An organic radical with 9 nuclei, in a field

An electron spin 1/2 has H = 50 Sᶻ + Σ A S·I (model values, MHz) with 3 × ¹H (I = 1/2, A = 8) and 6 × ¹³C (I = 1/2, A = 5). Bound the lowest energy E at M = Sᶻ + Σ Iᶻ = −2, 0 and 3.

Bounds are rounded outwards (lower ones down, upper ones up), and the pieces' minima and the coefficients in Hψ/ψ are rounded down. Gains and percentages come from the printed bounds.

A star of bonds has no sign problem, so by Perron–Frobenius each group's total spin K is maximal in the lowest state, K = (3/2, 3). Give each a piece A S·K + βSᶻ − μm, with m = Sᶻ + Kᶻ. These sum to H − μM if Σβ = 50 + μ, and then E ≥ μM + the sum of their minima. Their lower Breit–Rabi levels are −A/4 − μm − ½√(A²(K+½)² + 2Aβm + β²), or AK/2 ± β/2 − μm in the stretched states m = ±(K+½). With μ = 0, β = (29, 21) gives E ≥ −21.755 − 19.085 = −40.84 at every M.

Barta's bound is E ≥ min Hψ/ψ for any ψ > 0, with the off-diagonal elements made negative. View a group as 2K qubits with n up, and take ψ = Π zⁿ. To the diagonal energy, flip-flops add −Σ|A|z(2K − n)/2 with the electron up, and −Σ|A|n/(2z) with it down.

M = −2. The basis state Sᶻ = −1/2, Kᶻ = (3/2, −3) gives E ≤ −(50 + 8×3/2 − 5×3)/2 = −23.5. With μ = −3.1 the minima are:
  A = 8, β = 19.9, at m = 0: −2 − ½√(16² + 19.9²) ≥ −14.768
  A = 5, β = 27, at m = −5/2: −1.25 − 7.75 − ½√(17.5² − 675 + 27²) ≥ −18.491
So E ≥ −14.768 − 18.491 + 6.2 = −27.059. With z = (2.9, 0.87), Hψ/ψ is at least:
  electron up, Σn = 2: −36.35 + 15.6n₁ + 4.675n₂, least at (0, 2): −27
  electron down, Σn = 3: −11.5 − 5.38n₁ − 5.374n₂, least at (3, 0): −27.64
So E ≥ −27.64 by Barta. Diagonalizing 7 states certifies [−25.8415, −25.8414], with ⟨Kᶻ⟩ ≈ (0.49, −2.07).

M = 0. The basis state Sᶻ = −1/2, Kᶻ = (3/2, −1) gives E ≤ −(50 + 8×3/2 − 5×1)/2 = −28.5. With μ = −2.52 the minima are:
  A = 8, β = 16, at m = 1: −2 + 2.52 − ½√(16² + 256 + 16²) ≥ −13.337
  A = 5, β = 31.48, at m = −3/2: −1.25 − 3.78 − ½√(17.5² − 472.2 + 31.48²) ≥ −19.392
So E ≥ −13.337 − 19.392 = −32.729. With z = (3.2, 3.2), Hψ/ψ is at least:
  electron up, Σn = 4: −74.9 + 16.8n₁ + 10.5n₂, least at (0, 4): −32.9
  electron down, Σn = 5: −11.5 − 5.25n₁ − 3.282n₂, least at (3, 2): −33.814
So E ≥ −33.814 by Barta. Diagonalizing 8 states certifies [−31.3254, −31.3253], with ⟨Kᶻ⟩ ≈ (0.97, −0.53).

M = 3. The basis state Sᶻ = −1/2, Kᶻ = (3/2, 2) gives E ≤ −(50 + 8×3/2 + 5×2)/2 = −36. With μ = −1.7 the minima are:
  A = 8, β = 22, at m = 1: −2 + 1.7 − ½√(16² + 352 + 22²) ≥ −16.823
  A = 5, β = 26.3, at m = 3/2: −1.25 + 2.55 − ½√(17.5² + 394.5 + 26.3²) ≥ −17.358
So E ≥ −16.823 − 17.358 − 5.1 = −39.281. With z = (8.596, 14.35), Hψ/ψ is at least:
  electron up, Σn = 7: −306.902 + 38.384n₁ + 38.375n₂, least at (1, 6): −38.268
  electron down, Σn = 8: −11.5 − 4.466n₁ − 2.675n₂, least at (3, 5): −38.273
So E ≥ −38.273 by Barta. Diagonalizing 5 states certifies [−37.77080, −37.77079], with ⟨Kᶻ⟩ ≈ (1.38, 2.09).

Each bound's distance from the upper end of E's enclosure, relative to that end's gain below the basis state. The last two bounds optimize a log ψ that is quadratic in the n's:
M | gain | pieces | Barta | quadratic, lower | quadratic, upper
−2 | 2.3414 | 52% | 77% | −25.903 (2.6%) | −25.8394 (0.085%)
0 | 2.8253 | 50% | 88% | −31.58 (9.0%) | −31.3204 (0.17%)
3 | 1.77079 | 85% | 28% | −37.77081 (<0.01%) | −37.77079 (<0.01%)